Raising a lower bound with batches of operators: 5 electrons in 5 orbitals of the radical C=C=[C]C with its C1–C2 bond stretched to 2.45 Å

The radical C₄H₅ (SMILES C=C=[C]C, with its heavy atoms numbered from the left), with its C1–C2 bond stretched from 1.35 to 2.45 Å. Bond lengths in Å: C1–H5 1.08. We keep 5 electrons in 5 localized ROHF/6-31G orbitals of the doublet, and freeze the other 24. Filled in the mean field: 1 = σ(C1–H5), 2 = σ(C1–C2). Half filled: 3 = p(C1). Empty: 4 = σ*(C1–C2), 5 = σ*(C1–H5).

Let a_p and b_p remove an up and a down electron from orbital p, and E_pq = a_p†a_q + b_p†b_q. Then H = Σ h_pq E_pq + ½ Σ (pq|rs) (E_pq E_rs − δ_qr E_ps) is defined by these rounded integrals, with h_pq = h_qp and (pq|rs) = (qp|rs) = (rs|pq). Any others are set to zero. That can drop small repulsion integrals, apart from their mean field, which we add to h. With that and the rounding, this H is only a model of the active space. Energies are in millihartree.
h11 = −2538, h22 = −1873, h33 = −2048, h44 = −1876, h55 = −1580, h12 = −40, h14 = −28, h15 = −212, h24 = −283, h25 = −38, h45 = −63
(11|11) = 697, (11|22) = 305, (11|33) = 498, (11|44) = 408, (11|55) = 641, (22|22) = 487, (22|33) = 339, (22|44) = 465, (22|55) = 295, (33|33) = 580, (33|44) = 448, (33|55) = 468, (44|44) = 526, (44|55) = 391, (55|55) = 644
(12|12) = 16, (13|13) = 53, (14|14) = 32, (15|15) = 155, (23|23) = 15, (24|24) = 156, (25|25) = 13, (34|34) = 26, (35|35) = 28, (45|45) = 24
(11|12) = −18, (11|14) = −12, (11|15) = 17, (11|24) = 119, (11|25) = 36, (11|45) = −8, (22|12) = 22, (22|14) = 24, (22|15) = 52, (22|24) = −55, (22|25) = −15, (22|45) = 14, (33|12) = 9, (33|14) = 3, (33|15) = 111, (33|24) = 130, (33|25) = 6, (33|45) = −18, (44|12) = 20, (44|14) = 20, (44|15) = 93, (44|24) = 34, (44|25) = −8, (55|12) = −20, (55|14) = −10, (55|15) = −23, (55|24) = 111, (55|25) = 36, (55|45) = −10
(12|14) = 20, (12|15) = 21, (12|24) = 4, (12|25) = 3, (12|45) = 13, (13|23) = 12, (13|34) = 12, (13|35) = 34, (14|15) = 9, (14|24) = 4, (14|25) = 9, (14|45) = 22, (15|24) = 39, (15|25) = −15, (15|45) = −5, (23|34) = 19, (23|35) = 7, (24|25) = 15, (24|45) = −14, (25|45) = 11, (34|35) = 7

E₀ is the lowest energy of this finite-basis H for N↑ = 3 up and N↓ = 2 down electrons. Write u_p = a_p†a_p and d_p = b_p†b_p for the occupations. ⟨H⟩ is linear in the moments, the expectation values of normal-ordered products, which make up the reduced density matrices (RDMs). As H is real, we can take the state to be real, so that a product and its adjoint have the same moment. Minimizing ⟨H⟩ over all values of the moments that meet a chosen set of necessary conditions is a semidefinite program, and gives a lower bound (the variational 2-RDM method, or bootstrap).

The N-representability conditions that we impose are:
- Sum rules: ⟨(N↑ − 3)X⟩ = ⟨(N↓ − 2)X⟩ = 0, where X is 1, a_p†a_q or b_p†b_q.
- Box bounds: a product of occupations has a moment between 0 and 1, and any other moment is within ±0.5.
- ⟨A†A⟩ ≥ 0 for each single operator A that is a product of one or two creators or annihilators.
- The square O†O has ⟨O†O⟩ ≥ 0 for every real combination O of the operators in a chosen basis, so that their moment matrix ⟨A†B⟩ is positive semidefinite. It has a block for each way of changing N↑ and N↓: a†a (with b†b and 1), a†b, b†a, aa, ba, bb, a†a†, a†b†, b†b†, a, b, a† and b†. Complete blocks give the P (pair), Q (hole pair) and G (particle–hole) conditions.

This H is small enough to diagonalize, so we do that first. To make a trial state, we take the main kets of the exact lowest state, and optimize and round their amplitudes. This trial state, which we don't normalize, gives an upper bound. In its kets, pq creates the singlet pair a_p†b_q† + a_q†b_p†, pp creates a_p†b_p†, and a lone p creates a_p†.
ψ = 200|11 22 3⟩ − 53|11 44 3⟩ − 25|11 23 4⟩ − 17|22 55 3⟩ + 10|22 35 1⟩ − 7|11 45 3⟩ + 5|44 55 3⟩ − 4|11 23 5⟩ + 4|22 34 1⟩ + 3|12 45 3⟩ + 3|15 22 3⟩ − 3|22 44 3⟩ − 3|35 44 1⟩ − 2|11 55 3⟩ − 2|12 55 3⟩ − 2|15 24 3⟩ − 2|22 45 3⟩ − 2|23 44 1⟩ + 2|23 55 4⟩
Its energy is U ≈ −6958.520, and its correlation energy, counted from its first ket, is 67. The orbitals hold 1.98, 1.84, 1.00, 0.16 and 0.02 electrons. By the gap we mean U minus the lower bound, and by a gain or loss a rise or fall of the lower bound. We also solve with complete blocks beforehand, and use that bound and E₀ to judge our progress and decide when to stop.

We start with these operators in the basis:
Complete blocks: a†b, bb, a†a†
The bound is then −7433.

For a large molecule, one solve for each operator is too slow, so here we add batches of up to 6. A candidate is an operator or small group that would give its block a negative eigenvalue at the minimizer, and its square is that of the lowest eigenvector. In each round we shortlist up to 80 candidates, by cheap estimates that use ψ. Choices are made before rounding, and ties or very near ties are broken arbitrarily. Gains, losses and computed bounds follow from the rounded gaps, so a very small gain or loss shows as zero. Moments, matrix entries, weights and other diagnostics are each rounded from unrounded values, so they can disagree in the last digits, or show as zero when small. Numbers are computed in floating point unless they are called proved. Proved bounds are rounded outwards, and the windows between them come from the printed numbers, as do percentages. By the minimizer we mean the optimal moments, taken near their analytic centre if they aren't unique.

If a square averages to −v at the minimizer, forcing it up to zero should raise the bound by about kv²/2, where k is its stiffness. A new operator often gains more than that, since it allows other squares too. One extra solve gives the stiffness of every square: 1/k = gᵀ(∇²Φ)⁻¹g, where g is the gradient of that average with respect to the independent moments, and Φ = −μ Σ log det is the interior-point solver's barrier, summed over the blocks and scalar inequalities, at the central path's point with μ = gap/200.

Candidates can overlap, if they push the minimizer the same way. With C_ij = g_iᵀ(∇²Φ)⁻¹g_j, the overlap of two is C_ij/√(C_ii C_jj), and a batch's joint estimate is the maximum of w·v − wᵀCw/2 over weights w ≥ 0. We fill batches in several ways: by violation per operator, by estimate per operator, by whatever adds most to the joint estimate per operator, and by estimate within each of the two most promising blocks, if that gives a full batch that is new. We then solve again for each batch and keep the best. The gains of single candidates and pairs are shown only for comparison, and the pairs are mostly those with the lowest and highest overlaps.

The dual solution is a certificate: it writes ⟨H⟩ as the bound plus nonnegative terms, such as weighted squares. A term's slack is its value in ψ, so the slacks add up to the gap and show where the bound, or ψ, falls short. In a tight certificate, an operator's square can therefore have a large weight only if the operator nearly annihilates ψ. A certificate's split into squares isn't unique, so squares that we quote in different places can come from different splits.

Round 1. The gap is 474.
Slack in each block or other part of the certificate, leaving out any that rounds to zero: box bounds 24, single operators 10, a†b 377, bb 27, a†a† 36.
The off-diagonal moments that lower the minimizer's energy most, relative to ψ, are ⟨u5b2†b4⟩ = −0.46 (0.00 in ψ; coefficient 222 in ⟨H⟩, counting every term with this moment), ⟨a2†a4⟩ = 0.28 (0.11 in ψ; coefficient −566 in ⟨H⟩) and ⟨a2†b4†b2a4⟩ = −0.31 (0.00 in ψ; coefficient 312 in ⟨H⟩).
The candidates in any of the batches:
add | lowest eigenvector of the enlarged matrix | eigenvalue −v | eigenvector's square in ψ | k | kv²/2 | gain
b1†a2, b1†a4 | 0.7 b1†a2 − 0.7 b1†a4 | −0.40 | 0.005 | 1600 | 128 | 96
b1†a4, b2†a5 | 0.7 b2†a5 − 0.7 b1†a4 | −0.48 | 0.002 | 950 | 109 | 18
b2†a5, b4†a5 | 0.7 b2†a5 − 0.7 b4†a5 | −0.46 | 0.005 | 1600 | 169 | 93
b2a2, b4a2, b2a4, b4a4 | 0.6 b2a4 − 0.5 b4a4 − 0.4 b2a2 + 0.4 b4a2 | −0.67 | 0.050 | 1100 | 247 | 136
b2a4, b1a5 | 0.8 b1a5 + 0.7 b2a4 | −0.44 | 0.007 | 870 | 84 | 18
b1a5, b2a5 | 0.8 b1a5 − 0.6 b2a5 | −0.40 | 0.006 | 570 | 46 | 35
a2†b2†, a2†b4†, a4†b2†, a4†b4† | 0.6 a2†b2† − 0.6 a4†b2† − 0.4 a2†b4† + 0.4 a4†b4† | −0.65 | 0.084 | 1200 | 254 | 153
a2†b2†, a4†b4† | 0.9 a2†b2† + 0.5 a4†b4† | −0.22 | 0.068 | 4300 | 104 | 62
a4†b2†, a5†b1† | 0.7 a5†b1† + 0.7 a4†b2† | −0.44 | 0.002 | 870 | 84 | 16
a5†b1†, a5†b2† | 0.8 a5†b1† − 0.7 a5†b2† | −0.48 | 0.030 | 440 | 51 | 34
Some pairs of them:
one | other | overlap | gain from both
b1†a2, b1†a4 | a2†b2†, a4†b4† | 0.28 | 131
b1†a4, b2†a5 | b2a4, b1a5 | 0.94 | 18
b2a4, b1a5 | a4†b2†, a5†b1† | 0.92 | 18
b1a5, b2a5 | a2†b2†, a2†b4†, a4†b2†, a4†b4† | −0.25 | 192
The batches:
filled by | candidates | sum of estimates | joint estimate | gain
most violated | a5†b1†, a5†b2†; b1†a4, b2†a5; b2a4, b1a5 | 244 | 152 | 51
highest estimates | b2†a5, b4†a5; b1†a2, b1†a4; a2†b2†, a4†b4† | 401 | 221 | 165
best joint estimate | b2†a5, b4†a5; a4†b2†, a5†b1†; a2†b2†, a4†b4† | 357 | 295 | 154
block ba only | b2a2, b4a2, b2a4, b4a4; b1a5, b2a5 | 293 | 356 | 184
block a†b† only | a2†b2†, a2†b4†, a4†b2†, a4†b4†; a5†b1†, a5†b2† | 305 | 304 | 229
We keep a2†b2†, a2†b4†, a4†b2†, a4†b4†, a5†b1† and a5†b2†. To see why a2†b2† and a4†b4† go together, note that a2†b2†|11 44 3⟩ = a4†b4†|11 22 3⟩. These kets have amplitudes −53 and 200 in ψ, so they cancel in a2†b2† + 0.27 a4†b4†. Its square averages to 0.0024 in ψ, against 0.066 for a2†b2† alone. The new certificate has a4†b4† in the square of a2†b2† + 0.41 a4†b4† − 0.38 a2†b4† + 0.35 a5†b1† + …, with weight 278, and its cross terms with a4†b4† supply 226 of the coefficient 312 of ⟨a2†b2†b4a4⟩ in ⟨H⟩.

Round 2. The gap is 245.3.
Slack by part: box bounds 1, single operators 2, a†b 206, bb 10, a†a† 11, a†b† 15.
Terms with most slack, taking at most one from each block: the square of a5†b1 − 0.95 a1†b5 + 0.64 a5†b5 − 0.48 a5†b2 + … with weight 81 has 105.
Off the diagonal, the energy is lowered most by ⟨b2†b4⟩ = 0.17 (−0.03 in ψ; coefficient −566 in ⟨H⟩), ⟨a1†b1†b5a5⟩ = −0.39 (−0.08 in ψ; coefficient 310 in ⟨H⟩), ⟨a1†b5†b1a5⟩ = −0.21 (0.00 in ψ; coefficient 310 in ⟨H⟩) and ⟨a1†a5⟩ = 0.12 (0.02 in ψ; coefficient −424 in ⟨H⟩).
The candidates in any of the batches:
add | eigenvector | −v | in ψ | k | kv²/2 | gain
b1a1, b5a5 | 0.9 b5a5 + 0.4 b1a1 | −0.17 | 0.11 | 3300 | 48 | 51.1
b5a1, b3a3, b1a5, b2a5 | 0.7 b1a5 + 0.4 b3a3 − 0.4 b2a5 + 0.4 b5a1 | −0.42 | 0.004 | 1700 | 150 | 68.0
a1†b1†, a5†b5† | 0.6 a1†b1† − 0.6 a5†b1† + 0.4 a5†b5† + 0.2 a5†b2† + … | −0.41 | 0.13 | 1100 | 92 | 81.4
a1†b2† | 0.8 a5†b1† + 0.6 a1†b2† + 0.1 a4†b4† + 0.09 a2†b2† + … | −0.15 | 0.012 | 980 | 11 | 10.2
a1†b5† | 0.7 a5†b1† + 0.7 a1†b5† − 0.1 a5†b2† + 0.06 a4†b2† + … | −0.18 | 0.007 | 3100 | 50 | 41.3
a3†b3† | 0.7 a3†b3† + 0.7 a5†b1† − 0.09 a5†b2† − 0.05 a2†b2† + … | −0.27 | 0.002 | 960 | 35 | 16.7
a4†b1† | 0.7 a4†b1† + 0.6 a4†b2† + 0.2 a4†b4† + 0.2 a2†b2† + … | −0.36 | 0.034 | 360 | 23 | 20.2
Some pairs of them:
one | other | overlap | gain from both
b1a1, b5a5 | a1†b5† | 0.72 | 63.6
b1a1, b5a5 | a3†b3† | −0.17 | 68.7
b1a1, b5a5 | a4†b1† | −0.06 | 68.9
a1†b1†, a5†b5† | a1†b5† | 0.58 | 88.3
The batches:
filled by | candidates | sum of estimates | joint estimate | gain
most violated | a4†b1†; a3†b3†; a1†b1†, a5†b5†; a1†b5†; a1†b2† | 211 | 188 | 134.4
highest estimates | a1†b5†; a1†b1†, a5†b5†; a3†b3†; b1a1, b5a5 | 225 | 160 | 114.3
best joint estimate | a1†b5†; a3†b3†; a4†b1†; a1†b1†, a5†b5†; a1†b2† | 211 | 188 | 134.4
block ba only | b5a1, b3a3, b1a5, b2a5; b1a1, b5a5 | 198 | 189 | 116.4
We keep a1†b1†, a1†b2†, a1†b5†, a3†b3†, a4†b1† and a5†b5†. The new certificate has a5†b5† in the square of a1†b1† − 0.53 a5†b1† − 0.5 a1†b5† + 0.29 a5†b5† + …, with weight 355, and its cross terms with a5†b5† supply 204 of the coefficient 310 of ⟨a1†b1†b5a5⟩ in ⟨H⟩.

Round 3. The gap is 110.9.
Slack by part: single operators 1, a†b 72, bb 7, a†a† 7, a†b† 24.
Terms with most slack: the square of a5†b4 − 0.78 a4†b4 − 0.55 a5†b2 − 0.53 a1†b2 + … with weight 54 has 32; the square of a1†b5† + 0.94 a5†b1† − 0.93 a1†b1† + 0.53 a2†b2† + … with weight 177 has 16.
The candidates in any of the batches:
add | eigenvector | −v | in ψ | k | kv²/2 | gain
b1†a5, b2†a5, b4†a4, b4†a5 | 0.7 b4†a5 − 0.5 b2†a5 + 0.5 b1†a5 − 0.3 b4†a4 | −0.29 | 0.008 | 1200 | 50 | 29.1
b2†a5, b4†a5 | 0.7 b4†a5 − 0.7 b2†a5 | −0.22 | 0.006 | 780 | 19 | 14.9
b1a4, b1a5, b2a5, b4a5 | 0.7 b4a5 + 0.5 b2a5 − 0.4 b1a5 + 0.4 b1a4 | −0.35 | 0.008 | 660 | 40 | 27.5
b2a4, b4a4 | 0.7 b2a4 − 0.7 b4a4 | −0.12 | 0.069 | 770 | 5.5 | 5.2
b1a5, b5a5 | 0.7 b1a5 − 0.7 b5a5 | −0.10 | 0.006 | 1400 | 7.0 | 8.3
b2a5, b4a5 | 0.7 b2a5 + 0.7 b4a5 | −0.21 | 0.005 | 600 | 13 | 11.3
a2†b1† | 0.7 a2†b1† + 0.4 a5†b2† + 0.3 a4†b2† + 0.3 a4†b1† + … | −0.057 | 0.019 | 630 | 1.0 | 2.3
a5†b4† | 0.6 a4†b1† − 0.5 a5†b1† + 0.4 a5†b4† + 0.4 a5†b2† + … | −0.13 | 0.14 | 670 | 5.7 | 7.8
Some pairs of them:
one | other | overlap | gain from both
b2†a5, b4†a5 | b2a5, b4a5 | 0.84 | 14.9
b2†a5, b4†a5 | a2†b1† | −0.28 | 19.4
b1a4, b1a5, b2a5, b4a5 | a5†b4† | 0.76 | 31.1
The batches:
filled by | candidates | sum of estimates | joint estimate | gain
most violated | a5†b4†; b2†a5, b4†a5; b2a5, b4a5; a2†b1† | 38.7 | 28 | 26.3
highest estimates | b1†a5, b2†a5, b4†a4, b4†a5; b2a5, b4a5 | 63 | 50 | 29.1
best joint estimate | b1†a5, b2†a5, b4†a4, b4†a5; b1a5, b5a5 | 57.0 | 57 | 40.2
block ba only | b1a4, b1a5, b2a5, b4a5; b2a4, b4a4 | 45.5 | 39 | 32.2
We keep b1†a5, b2†a5, b4†a4, b4†a5, b1a5 and b5a5. The new certificate has b4†a4 in the square of b4†a5 + 0.57 b1†a5 − 0.45 b4†a4 − 0.33 b2†a5, with weight 101, and its cross terms with b4†a4 supply −91 of the coefficient −126 of ⟨a4†a5⟩ in ⟨H⟩.

Round 4. The gap is 70.7.
Terms with most slack: the square of a1†b5 + 0.87 a3†b3 + 0.73 a1†b4 − 0.56 a1†b2 + … with weight 68 has 15; the square of a1†b1† − 0.37 a1†b5† − 0.3 a5†b1† + 0.23 a5†b5† + … with weight 363 has 8; the square of a1†a2† − 0.2 a4†a5† + 0.16 a2†a5† − 0.15 a1†a4† + … with weight 143 has 6.
Off the diagonal, the energy is lowered most by ⟨a1†b1†b5a5⟩ = −0.19 (−0.08 in ψ; coefficient 310 in ⟨H⟩), ⟨b2†b4⟩ = 0.02 (−0.03 in ψ; coefficient −566 in ⟨H⟩), ⟨a3†b1†b3a5⟩ = −0.30 (−0.05 in ψ; coefficient 68 in ⟨H⟩) and ⟨a1†a2†a5a4⟩ = 0.17 (0.01 in ψ; coefficient −60 in ⟨H⟩).
The candidates in any of the batches:
add | eigenvector | −v | in ψ | k | kv²/2 | gain
a4†a5, b2†b4 | 0.8 a4†a5 − 0.6 b2†b4 | −0.12 | 0.037 | 160 | 1.2 | 1.8
b1†a4 | 0.8 b4†a5 − 0.6 b1†a4 − 0.2 b2†a5 − 0.2 b4†a4 + … | −0.032 | 0.0062 | 880 | 0.5 | 0.7
b2†a4 | 0.8 b4†a5 + 0.5 b2†a4 − 0.2 b2†a5 − 0.2 b1†a5 + … | −0.087 | 0.023 | 270 | 1.0 | 2.5
b3†a3 | 0.9 b1†a5 − 0.3 b3†a3 + 0.3 b2†a5 − 0.2 b4†a4 + … | −0.085 | 0.066 | 1000 | 3.6 | 3.9
b4†a2 | 0.8 b4†a5 − 0.5 b2†a5 − 0.1 b1†a5 + 0.09 b4†a2 + … | −0.0065 | 0.011 | 12000 | 0.3 | 0.7
b5†a1 | 0.9 b1†a5 − 0.3 b4†a4 − 0.2 b5†a1 + 0.1 b2†a5 + … | −0.027 | 0.013 | 2700 | 1.0 | 2.0
b5†a5 | 0.7 b5†a5 − 0.6 b2†a5 + 0.3 b4†a5 − 0.07 b4†a4 + … | −0.068 | 0.0044 | 1300 | 3.0 | 5.4
b1a1 | 0.9 b5a5 − 0.4 b1a5 + 0.2 b1a1 | −0.019 | 0.0080 | 11000 | 2.0 | 2.2
b5a1 | 0.7 b5a1 + 0.6 b1a5 − 0.5 b5a5 | −0.0059 | 0.0024 | 12000 | 0.2 | 0.7
b1a3, b3a5 | 0.9 b3a5 + 0.3 b1a3 | −0.078 | 0.070 | 800 | 2.4 | 3.0
b4a4 | 0.9 b1a5 + 0.5 b4a4 − 0.1 b5a5 | −0.017 | 0.015 | 1200 | 0.2 | 0.4
b2a5 | 0.7 b2a5 + 0.7 b5a5 − 0.2 b1a5 | −0.081 | 0.0089 | 1200 | 3.9 | 5.3
a2†b5† | 0.5 a2†b4† − 0.5 a2†b2† + 0.4 a4†b2† + 0.3 a2†b5† + … | −0.012 | 0.0093 | 8900 | 0.6 | 2.7
a3†b1†, a5†b3† | a3†b1† + 0.3 a5†b3† | −0.094 | 0.065 | 910 | 4.0 | 5.6
Some pairs of them:
one | other | overlap | gain from both
a4†a5, b2†b4 | b2†a4 | 0.94 | 2.5
b1†a4 | b4a4 | 0.90 | 0.8
b1a3, b3a5 | b2a5 | −0.28 | 8.6
b2a5 | a2†b5† | 0.08 | 6.7
The batches:
filled by | candidates | sum of estimates | joint estimate | gain
most violated | b2†a4; b3†a3; b2a5; b5†a5; a4†a5, b2†b4 | 12.7 | 9.3 | 13.4
highest estimates | b2a5; b3†a3; b5†a5; a3†b1†, a5†b3†; b1a1 | 16.5 | 13 | 17.1
best joint estimate | b2a5; b3†a3; b1a1; b5†a5; b2†a4; a2†b5† | 14.1 | 13 | 17.1
block ba only | b2a5; b1a1; b1a3, b3a5; b5a1; b4a4 | 8.7 | 12 | 16.3
block b†a only | b3†a3; b5†a5; b2†a4; b5†a1; b1†a4; b4†a2 | 9.4 | 8.4 | 19.4
We keep b1†a4, b2†a4, b3†a3, b4†a2, b5†a1 and b5†a5. Note that b1†a5|22 55 3⟩ = −b5†a1|11 22 3⟩. These kets have amplitudes −17 and 200 in ψ, so they cancel in b1†a5 − 0.085 b5†a1. Its square averages to 0.0029 in ψ, against 0.010 for b1†a5 alone. The new certificate has b5†a1 in the square of b1†a5 + 0.21 b5†a5 − 0.17 b5†a1 + 0.12 b4†a5 + …, with weight 241, and its cross terms with b5†a1 supply 81 of the coefficient 310 of ⟨a1†b1†b5a5⟩ in ⟨H⟩.

Round 5. The gap is 51.3.
Slack by part: a†b 22, b†a 5, bb 8, a†a† 8, a†b† 8.
Off the diagonal, the energy is lowered most by ⟨a1†b1†b5a5⟩ = −0.17 (−0.08 in ψ; coefficient 310 in ⟨H⟩), ⟨b2†b4⟩ = 0.02 (−0.03 in ψ; coefficient −566 in ⟨H⟩) and ⟨a1†a2†a5a4⟩ = 0.17 (0.01 in ψ; coefficient −60 in ⟨H⟩).
The candidates in any of the batches:
add | eigenvector | −v | in ψ | k | kv²/2 | gain
a2†a4, a5†a1, b1†b5, b4†b2 | 0.7 b1†b5 + 0.6 a2†a4 + 0.3 b4†b2 + 0.2 a5†a1 | −0.094 | 0.042 | 1900 | 8.4 | 9.0
a3†a5, b3†b1 | a3†a5 + 0.1 b3†b1 | −0.0087 | 0.0071 | 4100 | 0.2 | 0.3
b1†a2 | 0.7 b1†a5 − 0.6 b1†a2 − 0.1 b5†a1 + 0.1 b2†a5 + … | −0.024 | 0.010 | 660 | 0.2 | 0.6
b2†a2 | 0.8 b1†a5 − 0.5 b2†a2 + 0.2 b1†a4 − 0.1 b5†a1 + … | −0.024 | 0.015 | 560 | 0.2 | 0.5
b5†a2 | 0.7 b1†a4 + 0.5 b2†a4 − 0.4 b1†a5 − 0.1 b5†a2 + … | −0.016 | 0.012 | 2700 | 0.3 | 0.8
b1a1 | 0.9 b5a5 − 0.5 b1a5 + 0.2 b1a1 | −0.012 | 0.0065 | 14000 | 1.0 | 1.2
b5a1 | 0.8 b5a1 + 0.4 b1a5 − 0.4 b5a5 | −0.0081 | 0.0021 | 10000 | 0.3 | 1.0
b1a2 | 0.9 b1a5 − 0.4 b5a5 + 0.05 b1a2 | −0.0023 | 0.0080 | 22000 | 0.1 | 0.2
b5a2 | 0.9 b1a5 − 0.4 b5a2 − 0.3 b5a5 | −0.0049 | 0.0049 | 2500 | <0.1 | 0.0
b1a4, b2a5 | 0.7 b2a5 − 0.5 b1a5 + 0.4 b5a5 + 0.3 b1a4 | −0.033 | 0.0071 | 1800 | 1.0 | 2.5
b2a5 | 0.7 b2a5 + 0.6 b5a5 − 0.5 b1a5 | −0.021 | 0.0083 | 2100 | 0.5 | 1.1
a2†b1† | 0.6 a2†b1† + 0.6 a5†b1† + 0.2 a4†b1† + 0.2 a2†b2† + … | −0.036 | 0.0058 | 800 | 0.5 | 1.9
a5†b4† | 0.5 a1†b2† + 0.5 a2†b2† − 0.5 a5†b1† + 0.2 a5†b4† + … | −0.019 | 0.014 | 5800 | 1.0 | 2.0
Some pairs of them:
one | other | overlap | gain from both
a2†a4, a5†a1, b1†b5, b4†b2 | b5a1 | 0.04 | 9.6
a3†a5, b3†b1 | b1a1 | −0.20 | 2.0
b1†a2 | b1a2 | 0.53 | 0.7
b1†a2 | a2†b1† | 0.68 | 2.2
The batches:
filled by | candidates | sum of estimates | joint estimate | gain
most violated | a2†b1†; b1†a2; b2†a2; b2a5; a5†b4†; b5†a2 | 2.7 | 2.5 | 6.1
highest estimates | a2†a4, a5†a1, b1†b5, b4†b2; b1a1; a5†b4† | 10.4 | 10 | 12.2
best joint estimate | a2†a4, a5†a1, b1†b5, b4†b2; a2†b1†; a5†b4† | 9.9 | 11 | 13.1
block a†a only | a2†a4, a5†a1, b1†b5, b4†b2; a3†a5, b3†b1 | 8.6 | 8.4 | 9.0
block ba only | b1a1; b1a4, b2a5; b5a1; b1a2; b5a2 | 2.4 | 2.1 | 4.6
We keep a2†a4, a5†a1, b1†b5, b4†b2, a2†b1† and a5†b4†. The new certificate has a5†a1 in the square of b1†b5 + 0.84 a2†a4 + 0.29 b4†b2 + 0.25 a5†a1, with weight 91, and its cross terms with a5†a1 supply −38 of the coefficient −60 of ⟨a1†a2†a5a4⟩ in ⟨H⟩.

Round 6. The gap is 38.2.
Slack by part: a†a 3.3, a†b 18.5, b†a 3.9, ba 0.7, bb 2.7, a†a† 4.0, a†b† 5.1.
Off the diagonal, the energy is lowered most by ⟨a1†b1†b5a5⟩ = −0.15 (−0.08 in ψ; coefficient 310 in ⟨H⟩), ⟨a2†a4⟩ = 0.140 (0.113 in ψ; coefficient −566 in ⟨H⟩), ⟨a2†b2†b4a4⟩ = −0.265 (−0.239 in ψ; coefficient 312 in ⟨H⟩) and ⟨a2†b1†b5a4⟩ = −0.12 (−0.02 in ψ; coefficient 78 in ⟨H⟩).
The candidates in any of the batches:
add | eigenvector | −v | in ψ | k | kv²/2 | gain
a1†a5, b5†b1 | 0.7 a1†a5 + 0.6 a2†a4 + 0.3 b4†b2 + 0.2 b5†b1 + … | −0.064 | 0.031 | 1700 | 3.5 | 4.6
u2 | 0.8 a2†a4 + 0.5 b1†b5 + 0.3 b4†b2 − 0.1 u2 + … | −0.016 | 0.022 | 6700 | 0.9 | 1.8
a2†a5 | 0.6 b1†b5 − 0.6 a2†a5 + 0.5 a2†a4 + 0.2 b4†b2 + … | −0.020 | 0.013 | 3000 | 0.6 | 1.0
a4†a2, b2†b4 | 0.7 b1†b5 + 0.7 b2†b4 + 0.3 a4†a2 + 0.2 a5†a1 + … | −0.091 | 0.018 | 1700 | 7.0 | 5.8
d2 | 0.8 a2†a4 + 0.5 b1†b5 + 0.3 b4†b2 − 0.1 d2 + … | −0.016 | 0.022 | 6700 | 0.9 | 1.7
b1a1 | 0.8 b5a5 − 0.5 b1a5 + 0.1 b1a1 | −0.011 | 0.0036 | 18000 | 1.1 | 1.2
b5a1 | 0.7 b1a5 − 0.6 b5a5 + 0.5 b5a1 | −0.0036 | 0.0032 | 17000 | 0.1 | 0.4
b5a2 | 0.7 b1a5 − 0.6 b5a2 − 0.3 b5a5 | −0.019 | 0.0058 | 2300 | 0.4 | 0.6
b1a4 | 0.9 b1a5 − 0.2 b5a5 − 0.2 b1a4 | −0.0074 | 0.0025 | 8100 | 0.2 | 0.8
b2a4 | 0.7 b5a5 − 0.5 b1a5 + 0.5 b2a4 | −0.0054 | 0.0085 | 2200 | <0.1 | 0.2
b2a5 | 0.7 b2a5 + 0.6 b5a5 − 0.4 b1a5 | −0.027 | 0.0086 | 2000 | 0.7 | 1.4
Some pairs of them:
one | other | overlap | gain from both
u2 | d2 | 0.89 | 1.8
u2 | b1a4 | −0.13 | 2.7
u2 | b2a5 | −0.20 | 3.5
a2†a5 | b5a2 | 0.81 | 1.0
The batches:
filled by | candidates | sum of estimates | joint estimate | gain
most violated | a4†a2, b2†b4; a1†a5, b5†b1; b2a5; a2†a5 | 11.8 | 8.9 | 13.5
highest estimates | a4†a2, b2†b4; a1†a5, b5†b1; b1a1; u2 | 12.5 | 10 | 14.4
best joint estimate | a4†a2, b2†b4; d2; b1a1; b2a5; b1a4 | 9.9 | 12 | 13.0
block a†a only | a4†a2, b2†b4; a1†a5, b5†b1; u2; d2 | 12.3 | 9.1 | 13.1
block ba only | b1a1; b2a5; b5a2; b1a4; b5a1; b2a4 | 2.5 | 2.5 | 5.2
We keep a1†a5, u2, a4†a2, b2†b4, b5†b1 and b1a1. Note that a1†a5|22 55 3⟩ = b5†b1|11 22 3⟩. These kets have amplitudes −17 and 200 in ψ, so they cancel in a1†a5 + 0.085 b5†b1. Its square averages to 0.0011 in ψ, against 0.0082 for a1†a5 alone. The new certificate has b5†b1 in the square of a2†a4 + 0.83 a1†a5 + 0.75 b2†b4 + 0.17 b5†b1 + …, with weight 74, and its cross terms with b5†b1 supply 25 of the coefficient 78 of ⟨a2†b1†b5a4⟩ in ⟨H⟩.

Round 7. The gap is 23.76.
The candidates in any of the batches:
add | eigenvector | −v | in ψ | k | kv²/2 | gain
1 | 0.7 a1†a5 + 0.5 b1†b5 − 0.3 u2 + 0.3 + … | −0.010 | 0.0092 | 13000 | 0.65 | 1.11
u1 | 0.7 a1†a5 + 0.6 b1†b5 + 0.3 u1 − 0.3 u2 + … | −0.0094 | 0.0089 | 8800 | 0.39 | 0.78
u3, d2 | 0.5 a1†a5 + 0.5 b1†b5 − 0.5 d2 + 0.4 u3 + … | −0.036 | 0.013 | 1500 | 1.0 | 2.09
u3, d3 | 0.7 a1†a5 + 0.4 d3 + 0.4 b1†b5 − 0.3 u2 + … | −0.037 | 0.010 | 1900 | 1.3 | 2.87
d1 | 0.7 a1†a5 + 0.5 b1†b5 − 0.3 u2 + 0.3 d1 + … | −0.010 | 0.010 | 10000 | 0.50 | 0.80
d4 | 0.9 b1†b5 + 0.3 a1†a5 + 0.3 d4 + 0.1 a5†a1 + … | −0.0077 | 0.0076 | 12000 | 0.36 | 0.51
b2a4 | 0.8 b5a5 + 0.6 b2a4 + 0.1 b1a1 + 0.06 b1a5 | −0.021 | 0.0063 | 1000 | 0.22 | 0.34
b2a5 | 0.7 b5a5 + 0.7 b2a5 − 0.1 b1a5 + 0.1 b1a1 | −0.019 | 0.0060 | 3200 | 0.58 | 1.33
a1†b3†, a3†b1†, a5†b3† | 0.9 a3†b1† + 0.4 a1†b3† + 0.1 a5†b3† | −0.022 | 0.0082 | 3600 | 0.87 | 1.43
a1†b4† | 0.5 a4†b1† + 0.4 a4†b2† + 0.4 a1†b4† + 0.3 a2†b1† + … | −0.0047 | 0.0045 | 14000 | 0.15 | 0.58
a2†b5† | 0.6 a2†b4† − 0.4 a2†b2† − 0.3 a2†b1† + 0.3 a2†b5† + … | −0.011 | 0.0072 | 9400 | 0.57 | 1.68
a4†b5† | 0.8 a2†b2† + 0.3 a1†b2† + 0.3 a2†b1† + 0.1 a4†b5† + … | −0.011 | 0.0067 | 21000 | 1.3 | 2.06
Some pairs of them:
one | other | overlap | gain from both
1 | u1 | 0.94 | 1.13
1 | d1 | 0.90 | 1.14
u3, d3 | b2a5 | 0.02 | 4.22
b2a5 | a2†b5† | −0.18 | 3.23
The batches:
filled by | candidates | sum of estimates | joint estimate | gain
most violated | b2a4; b2a5; u3, d3; a2†b5†; a4†b5† | 3.97 | 4.0 | 7.73
highest estimates | a4†b5†; u3, d3; 1; b2a5; d1 | 4.33 | 3.8 | 6.97
best joint estimate | a4†b5†; 1; b2a5; b2a4; u3, d2 | 3.75 | 4.4 | 7.45
block a†a only | u3, d3; 1; d1; u1; d4 | 3.20 | 2.2 | 4.79
block a†b† only | a4†b5†; a2†b5†; a1†b3†, a3†b1†, a5†b3†; a1†b4† | 2.89 | 2.2 | 4.44
We keep u3, d3, b2a4, b2a5, a2†b5† and a4†b5†.

Round 8. The gap is 16.03.
Slack by part: box bounds 0.1, single operators 0.1, a†a 1.4, a†b 5.4, b†a 2.6, ba 1.3, bb 1.6, a†a† 0.5, a†b† 3.0.
Off the diagonal, the energy is lowered most by ⟨b2†b4⟩ = −0.009 (−0.031 in ψ; coefficient −566 in ⟨H⟩), ⟨a1†b1†b5a5⟩ = −0.116 (−0.084 in ψ; coefficient 310 in ⟨H⟩), ⟨d1a2†a4⟩ = 0.093 (0.111 in ψ; coefficient 238 in ⟨H⟩) and ⟨u4a1†a5⟩ = −0.028 (−0.001 in ψ; coefficient 142 in ⟨H⟩).
The candidates in any of the batches:
add | eigenvector | −v | in ψ | k | kv²/2 | gain
1 | 0.5 b1†b5 + 0.5 a1†a5 − 0.4 u3 + 0.5 + … | −0.0069 | 0.0025 | 5100 | 0.12 | 0.31
a2†a5 | 0.7 a2†a5 − 0.4 a1†a5 − 0.4 a2†a4 − 0.2 d3 + … | −0.013 | 0.0050 | 3300 | 0.28 | 0.50
u4 | 0.6 a1†a5 + 0.5 b1†b5 + 0.4 u4 − 0.3 d3 + … | −0.0093 | 0.0047 | 1700 | 0.07 | 0.24
a5†a2 | b1†b5 − 0.2 b2†b4 + 0.1 a5†a1 − 0.07 a5†a2 + … | −0.0043 | 0.0043 | 15000 | 0.14 | 0.43
b1†b2 | 0.5 a2†a4 − 0.5 b1†b2 + 0.4 b1†b5 + 0.4 a1†a5 + … | −0.0049 | 0.0067 | 8700 | 0.10 | 0.53
d2 | 0.7 b1†b5 − 0.5 d2 + 0.3 u2 − 0.3 d3 + … | −0.0089 | 0.0028 | 6200 | 0.25 | 0.57
d4 | 0.7 b1†b5 + 0.4 d4 + 0.3 u2 − 0.3 u3 + … | −0.014 | 0.0035 | 6700 | 0.66 | 1.01
b4†a1 | 0.9 b1†a5 + 0.3 b1†a4 + 0.2 b2†a5 − 0.05 b4†a1 + … | −0.0021 | 0.0056 | 63000 | 0.14 | 0.35
b5†a2 | 0.8 b1†a5 − 0.4 b2†a4 − 0.4 b1†a4 + 0.09 b5†a2 + … | −0.0056 | 0.0057 | 11000 | 0.17 | 0.45
b5a1 | 0.8 b5a1 − 0.5 b2a5 − 0.2 b5a5 + 0.2 b2a4 + … | −0.0026 | 0.0031 | 31000 | 0.10 | 0.25
b1a2 | b5a5 + 0.2 b2a4 + 0.1 b1a1 − 0.06 b1a2 + … | −0.0038 | 0.0040 | 37000 | 0.27 | 0.59
b2a2 | 0.7 b2a4 − 0.7 b2a5 − 0.1 b5a5 − 0.08 b2a2 + … | −0.0041 | 0.0035 | 11000 | 0.09 | 0.18
b1a4 | 0.7 b2a5 − 0.6 b1a5 + 0.3 b1a4 − 0.3 b2a4 + … | −0.013 | 0.0061 | 6700 | 0.57 | 1.21
b4a4 | 0.7 b5a5 + 0.5 b2a4 − 0.4 b2a5 + 0.3 b4a4 + … | −0.0051 | 0.0021 | 9600 | 0.12 | 0.33
b5a4 | 0.8 b2a5 + 0.5 b5a4 + 0.2 b5a5 − 0.2 b2a4 + … | −0.0081 | 0.0069 | 2900 | 0.10 | 0.36
Some pairs of them:
one | other | overlap | gain from both
1 | u4 | 0.97 | 0.35
1 | d2 | −0.46 | 1.14
a5†a2 | b1a2 | 0.59 | 0.67
b1†b2 | b4†a1 | −0.13 | 0.87
The batches:
filled by | candidates | sum of estimates | joint estimate | gain
most violated | d4; a2†a5; b1a4; u4; d2; b5a4 | 1.93 | 1.7 | 3.45
highest estimates | d4; b1a4; a2†a5; b1a2; d2; b5†a2 | 2.20 | 1.5 | 3.10
best joint estimate | d4; b1a4; b1a2; b5a4; b4†a1; b5a1 | 1.84 | 1.9 | 4.00
block ba only | b1a4; b1a2; b4a4; b5a1; b2a2; b5a4 | 1.25 | 1.2 | 4.70
block a†a only | d4; a2†a5; d2; a5†a2; 1; b1†b2 | 1.55 | 1.1 | 2.39
We keep b5a1, b1a2, b2a2, b1a4, b4a4 and b5a4. The new certificate has b1a2 in the square of b5a5 + 0.15 b2a4 − 0.14 b1a5 − 0.04 b1a2 + …, with weight 305, and its cross terms with b1a2 supply −24 of the coefficient −30 of ⟨a2†b1†b5a5⟩ in ⟨H⟩.

With 48 operators added, the bound is −6969.85 and the gap is 11.33. We stop here to keep the program small.

To judge what completing one block would gain, we can add up kv²/2 over the negative eigenvectors that it would have at the last minimizer:
block | lowest eigenvalue | Σ kv²/2 | gain
a†a | −0.025 | 4.7 | 7.85
b†a | −0.0068 | 0.18 | 0.65
aa | 0 | 0 | 0.00
ba | −0.014 | 0.80 | 2.18
a†b† | −0.012 | 0.42 | 0.66
b†b† | 0 | 0 | 0.00
Completing every block, which gives all of P, Q and G, would leave a gap of 2.988. Adding the T1 and T2 conditions as well, ⟨O†O + OO†⟩ ≥ 0 for every cubic O, would leave 0.458.

The sum-of-squares certificate for the conditions that we chose, rounded to rational numbers and verified in exact arithmetic, proves E₀ ≥ −6969.86. These are some of its main squares:
weight | operator | slack
370 | a2†b2† − 0.39 a2†b4† − 0.3 a4†b2† + 0.23 a4†b4† + … | 0.3
336 | b5a5 − 0.22 b1a5 − 0.19 b5a1 + 0.11 b4a4 + … | 0.5
326 | a1†b1† + 0.17 a3†b3† + 0.11 a5†b5† + 0.11 a2†b4† + … | 0.5
277 | b1†a5 + 0.19 b1†a4 − 0.11 b5†a1 − 0.09 b3†a3 + … | 0.7
229 | b1†b5 + 0.49 a1†a5 + 0.21 a2†a4 + 0.17 b2†b4 + … | 0.7
108 | b4a4 − 0.43 b2a4 + 0.33 b2a2 − 0.14 b2a5 + … | 0.1
Since b5a5 takes an electron from the nearly empty σ*(C1–H5), it nearly annihilates ψ, and its square averages to only 0.0075 there.

With the trial state, we have proved −6969.86 ≤ E₀ ≤ −6958.52, a window of 11.34, or 17% of ψ's correlation energy. Our earlier diagonalization gave E₀ ≈ −6958.98, so the lower bound is off by 10.88 and the upper by 0.46.